Two-electron density-matrix bounds for oxygen difluoride (OF₂), (14e, 9o)

The model geometry is C2v, with these bond lengths in Å: each O–F 1.38. Angle: F1–O–F2 104°. H is the Coulomb Hamiltonian of 14 electrons in the 9 natural orbitals of a ¹A₁ CASSCF/STO-3G solution, with 6 inner orbitals (4 a₁, 2 b₂) kept full. This finite model is defined by its integrals in double precision, and its lower bounds say nothing about the continuum.

Orbitals (C2v labels; main atomic weights):
1 (b₁): π(O–F); F 2p 67%, O 2p 33%
2 (a₂): nonbonding π; F 2p 100%
3 (b₂): nonbonding; F 2p 98%
4 (b₁): π*(O–F); O 2p 67%, F 2p 33%
5 (a₁): nonbonding; F 2p 59%, O 2s 37%
6 (b₂): σ(O–F); F 2p 59%, O 2p 40%
7 (a₁): σ(O–F); O 2p 52%, F 2p 47%
8 (a₁): σ*(O–F); F 2p 48%, O 2p 40%
9 (b₂): σ*(O–F); O 2p 54%, F 2p 42%

The determinant Φ with occupations |222222200⟩ lies at −269.7942 hartree. E is H's lowest singlet eigenvalue, in millihartree (mEh) from there, and −E will be called the correlation energy. How closely does each positivity condition bound E, and what does it forbid?

Energy bounds are rounded outwards (lower ones down, upper ones up). The gaps and percentages that follow come from the printed numbers, and are rounded down where marked ≥.

⟨H⟩ is linear in the one- and two-electron density matrices (the moments), so its minimum under conditions that every state obeys is a lower bound, here certified in interval arithmetic. The minimizing moments are called the optimum. With annihilators a, occupations n = a†a and their total N, ⟨B†B⟩ ≥ 0 for any linear combination B of monomials aa (D), a†a† (Q) or a†a (G). For aaa (T1) or a†aa (T2), the three-electron terms cancel in ⟨B†B + BB†⟩ ≥ 0. The moments are spin-invariant, and obey the sum rules ⟨X(N − 14)⟩ = ⟨XS_z⟩ = 0 for X = 1 or a†a. So the 14 electrons form 28 singlet and 63 triplet pairs, and the 4 holes 3 and 3. The 492 distinct moments fill blocks of these sizes.
operators | A₁ | A₂ | B₁ | B₂
D, Q, spin 0 | 16 | 9 | 9 | 11
D, Q, spin 1 | 7 | 9 | 9 | 11
G, spin 0 | 23 | 18 | 18 | 22
G, spin 1 | 23 | 18 | 18 | 22
T1, spin 1/2 | 62 | 58 | 58 | 62
T1, spin 3/2 | 19 | 25 | 21 | 19
T2, spin 1/2 | 189 | 175 | 176 | 189
T2, spin 3/2 | 81 | 83 | 79 | 81

H couples Φ by V = 250 mEh to a function with occupations |222221111⟩ that lies Δ = 1437 above it, so those two alone reach about Δ/2 − √(V² + Δ²/4) = −42. Full CI (151 ¹A₁ functions) gives a state Ψ with the leading weights |222222200⟩ 0.914, |222221111⟩ 0.034, |222222020⟩ 0.015, |222220202⟩ 0.013, |222220220⟩ 0.0071, |222222002⟩ 0.0053 and occupations 2.000, 1.999, 1.996, 1.996, 1.995, 1.921, 1.919, 0.092, 0.084. Ψ proves E ≤ −120.404 and is numerically exact, so a lower bound's gap to that is its own slack. Among cheaper upper bounds, CISD (37 functions) gives −114.9 and CISDT (93 functions) gives −116.1.

In the ladder, Pauli caps each spin orbital at one electron. An eigenvalue is the least value of a condition's mean square over B with coefficients of norm 1, and the last column has those below −10⁻⁵ of the next two conditions, at each optimum.
conditions | E ≥ | gap | gap over −E | seconds | eigenvalues
D | −20966 | 20845.596 | 17313% | 0.2 | Q −6.0, G −42
D+Pauli | −17296 | 17175.596 | 14265% | 0.1 | Q −1.0, G −11
DQ | −282.9 | 162.496 | 135% | 0.2 | G −0.29, T1 −0.14
DG | −186.9 | 66.496 | 55% | 0.2 | Q −0.20, T1 −0.10
DQG | −125.37 | 4.966 | 4.1% | 0.4 | T1 −0.0037, T2 −0.0072
DQG+T1 | −124.51 | 4.106 | 3.4% | 0.7 | T2 −0.0048
DQG+T2 | −120.640 | 0.236 | 0.20% | 4.7 | –
DQG+T1+T2 | −120.640 | 0.236 | 0.20% | 4.8 | –

D alone lets orbital 6 [σ(O–F)] hold 5.10 electrons, and Pauli closes 18% of the D gap.

The D+Pauli optimum violates Q, for example on orbital 2 [nonbonding π]. For B = a†₂↑a†₂↓, B†B = (1−n₂↑)(1−n₂↓) = 1 − n₂↑ − n₂↓ + n₂↑n₂↓ has the rounded mean 0.000 in Ψ, but −0.946 in that optimum. In all, Q closes 99.1% of the D+Pauli gap. Imposing this inequality alone gains next to nothing.

The DQ optimum violates G, for example on orbitals 2 [nonbonding π] and 9 [σ*(O–F)]. For B = a†₂↑a₉↓, B†B = (1−n₂↑)n₉↓ = n₉↓ − n₂↑n₉↓ has the rounded mean 0.000 in Ψ, but −0.045 in that optimum. In all, G closes 97% of the DQ gap. Imposing this inequality alone gives E ≥ −282.7, or 0.1% of the gain from G. All of G on these 2 orbitals gives E ≥ −282.7, or 0.1% of that gain.

The DG optimum violates Q, for example on orbitals 2 [nonbonding π] and 4 [π*(O–F)]. Take B₁ = a†₄↑a†₄↓ and B₂ = a†₂↑a†₂↓.
rounded mean of | Ψ | DG
B₁†B₁ = (1−n₄↑)(1−n₄↓) = 1 − n₄↑ − n₄↓ + n₄↑n₄↓ | 0.002 | 0.061
B₂†B₂ = (1−n₂↑)(1−n₂↓) = 1 − n₂↑ − n₂↓ + n₂↑n₂↓ | 0.000 | 0.017
B₁†B₂ = a₄↓a₄↑a†₂↑a†₂↓ = a†₂↑a†₂↓a₄↓a₄↑ | 0.001 | −0.082
For B = B₁ + B₂, the last column gives ⟨B†B⟩ = 0.061 + 0.017 − 2×0.082 = −0.086, against 0.004 in Ψ. In all, Q closes 93% of the DG gap. Imposing this 2×2 block alone gives E ≥ −185.3, or 2.6% of the gain from Q. All of Q on these 2 orbitals gives E ≥ −182.8, or 6.7% of that gain.

The DQG optimum violates T1, for example on orbitals 6, 7 [σ(O–F)] and 8, 9 [σ*(O–F)]. Take B₁ = a₉↓a₉↑a₇↑, B₂ = a₉↓a₈↑a₆↑ and B₃ = a₉↑a₈↑a₆↓ (braces are anticommutators).
rounded mean of | Ψ | DQG
{B₁†, B₁} = n₇↑n₉↑n₉↓ + (1−n₇↑)(1−n₉↑)(1−n₉↓) = 1 − n₇↑ − n₉↑ − n₉↓ + n₇↑n₉↑ + n₇↑n₉↓ + n₉↑n₉↓ | 0.03037 | 0.04177
{B₂†, B₂} = n₆↑n₈↑n₉↓ + (1−n₆↑)(1−n₈↑)(1−n₉↓) | 0.01949 | 0.01544
{B₃†, B₃} = n₆↓n₈↑n₉↑ + (1−n₆↓)(1−n₈↑)(1−n₉↑) | 0.00159 | 0.00194
{B₁†, B₂} = [n₉↓ + (1−n₉↓)]a†₇↑a†₉↑a₈↑a₆↑ = a†₇↑a†₉↑a₈↑a₆↑ | 0.02270 | 0.02514
{B₁†, B₃} = −[n₉↑ + (1−n₉↑)]a†₇↑a†₉↓a₈↑a₆↓ = −a†₇↑a†₉↓a₈↑a₆↓ | −0.00259 | −0.00156
{B₂†, B₃} = [n₈↑ + (1−n₈↑)]a†₆↑a†₉↓a₉↑a₆↓ = a†₆↑a†₉↓a₉↑a₆↓ | −0.00199 | 0.00038
For B = 2B₁ − 3B₂ + 2B₃, the last column gives ⟨B†B + BB†⟩ = 4×0.04177 + 9×0.01544 + 4×0.00194 − 12×0.02514 − 8×0.00156 − 12×0.00038 = −0.00492, against 0.03401 in Ψ. In all, T1 closes 17% of the DQG gap. Imposing this 3×3 block alone gains next to nothing. All of T1 on these 4 orbitals gives E ≥ −125.28, or 10% of the gain from T1.

The DQG optimum violates T2, for example on orbitals 6, 7 [σ(O–F)] and 8, 9 [σ*(O–F)]. Take B₁ = a†₇↓a₈↓a₆↑ and B₂ = a†₆↓a₉↓a₆↑.
rounded mean of | Ψ | DQG
{B₁†, B₁} = n₆↑(1−n₇↓)n₈↓ + (1−n₆↑)n₇↓(1−n₈↓) = n₇↓ − n₆↑n₇↓ + n₆↑n₈↓ − n₇↓n₈↓ | 0.0292 | 0.0370
{B₂†, B₂} = n₆↑(1−n₆↓)n₉↓ + (1−n₆↑)n₆↓(1−n₉↓) | 0.0201 | 0.0151
{B₁†, B₂} = −[n₆↑ + (1−n₆↑)]a†₆↓a†₈↓a₉↓a₇↓ = −a†₆↓a†₈↓a₉↓a₇↓ | −0.0227 | −0.0251
In the last column the cross term's size exceeds the Cauchy–Schwarz limit √(0.0370×0.0151) = 0.0236. For B = 2B₁ + 3B₂, ⟨B†B + BB†⟩ = 4×0.0370 + 9×0.0151 − 12×0.0251 = −0.0173, against 0.0253 in Ψ. In all, T2 closes 95% of the DQG gap. Imposing this 2×2 block alone gives E ≥ −125.30, or 1.5% of the gain from T2. All of T2 on these 4 orbitals gives E ≥ −124.51, or 18% of that gain.

The DQG+T1 optimum violates T2, for example on orbitals 6, 7 [σ(O–F)] and 8, 9 [σ*(O–F)]. Take B₁ = a†₆↓a₉↑a₇↑, B₂ = a†₇↓a₉↑a₆↑ and B₃ = a†₉↓a₉↑a₈↑.
rounded mean of | Ψ | DQG+T1
{B₁†, B₁} = (1−n₆↓)n₇↑n₉↑ + n₆↓(1−n₇↑)(1−n₉↑) = n₆↓ − n₆↓n₇↑ − n₆↓n₉↑ + n₇↑n₉↑ | 0.0282 | 0.0343
{B₂†, B₂} = n₆↑(1−n₇↓)n₉↑ + (1−n₆↑)n₇↓(1−n₉↑) | 0.0138 | 0.0086
{B₃†, B₃} = n₈↑n₉↑(1−n₉↓) + (1−n₈↑)(1−n₉↑)n₉↓ | 0.0020 | 0.0013
{B₁†, B₂} = −[n₉↑ + (1−n₉↑)]a†₇↑a†₇↓a₆↓a₆↑ = −a†₇↑a†₇↓a₆↓a₆↑ | −0.0185 | −0.0177
{B₁†, B₃} = [n₉↑ + (1−n₉↑)]a†₇↑a†₉↓a₈↑a₆↓ = a†₇↑a†₉↓a₈↑a₆↓ | 0.0026 | 0.0019
{B₂†, B₃} = [n₉↑ + (1−n₉↑)]a†₆↑a†₉↓a₈↑a₇↓ = a†₆↑a†₉↓a₈↑a₇↓ | −0.0004 | 0.0013
For B = B₁ + 2B₂ − 2B₃, the last column gives ⟨B†B + BB†⟩ = 0.0343 + 4×0.0086 + 4×0.0013 − 4×0.0177 − 4×0.0019 − 8×0.0013 = −0.0149, against 0.0102 in Ψ. In all, T2 closes 94% of the DQG+T1 gap. Imposing this 3×3 block alone gives E ≥ −124.26, or 6.5% of the gain from T2. All of T2 on these 4 orbitals gives E ≥ −123.98, or 14% of that gain.

The optima's moments, here and above, are uncertified. In this selection, n with no arrow counts both spins, and S is an orbital's spin.
rounded mean of | Ψ | DQG+T1+T2 | DQG+T1 | DQG | DQ
n₁ | 2.000 | 2.000 | 1.999 | 1.999 | 1.922
n₂ | 1.999 | 1.999 | 1.998 | 1.999 | 1.851
n₃ | 1.996 | 1.996 | 1.994 | 1.994 | 1.883
n₄ | 1.996 | 1.996 | 1.992 | 1.992 | 1.826
n₅ | 1.995 | 1.994 | 1.993 | 1.993 | 1.959
n₆ | 1.921 | 1.921 | 1.920 | 1.918 | 1.876
n₇ | 1.919 | 1.919 | 1.916 | 1.915 | 1.864
n₈ | 0.092 | 0.092 | 0.098 | 0.098 | 0.428
n₉ | 0.084 | 0.084 | 0.091 | 0.092 | 0.390
a†₈↑a†₈↓a₇↓a₇↑ | −0.121 | −0.121 | −0.134 | −0.143 | −0.170
a†₉↑a†₉↓a₆↓a₆↑ | −0.113 | −0.113 | −0.127 | −0.136 | −0.158
a†₈↑a†₈↓a₆↓a₆↑ | −0.084 | −0.083 | −0.072 | −0.073 | −0.048
S₆·S₇ | −0.025 | −0.025 | −0.026 | −0.023 | −0.027
S₈·S₉ | −0.025 | −0.025 | −0.024 | −0.021 | 0.030

So −120.640 ≤ E ≤ −120.404. CISD provably holds at least 114.9/125.37 ≥ 91.6% of the correlation energy by DQG, and 114.9/120.640 ≥ 95.2% by DQG+T1+T2.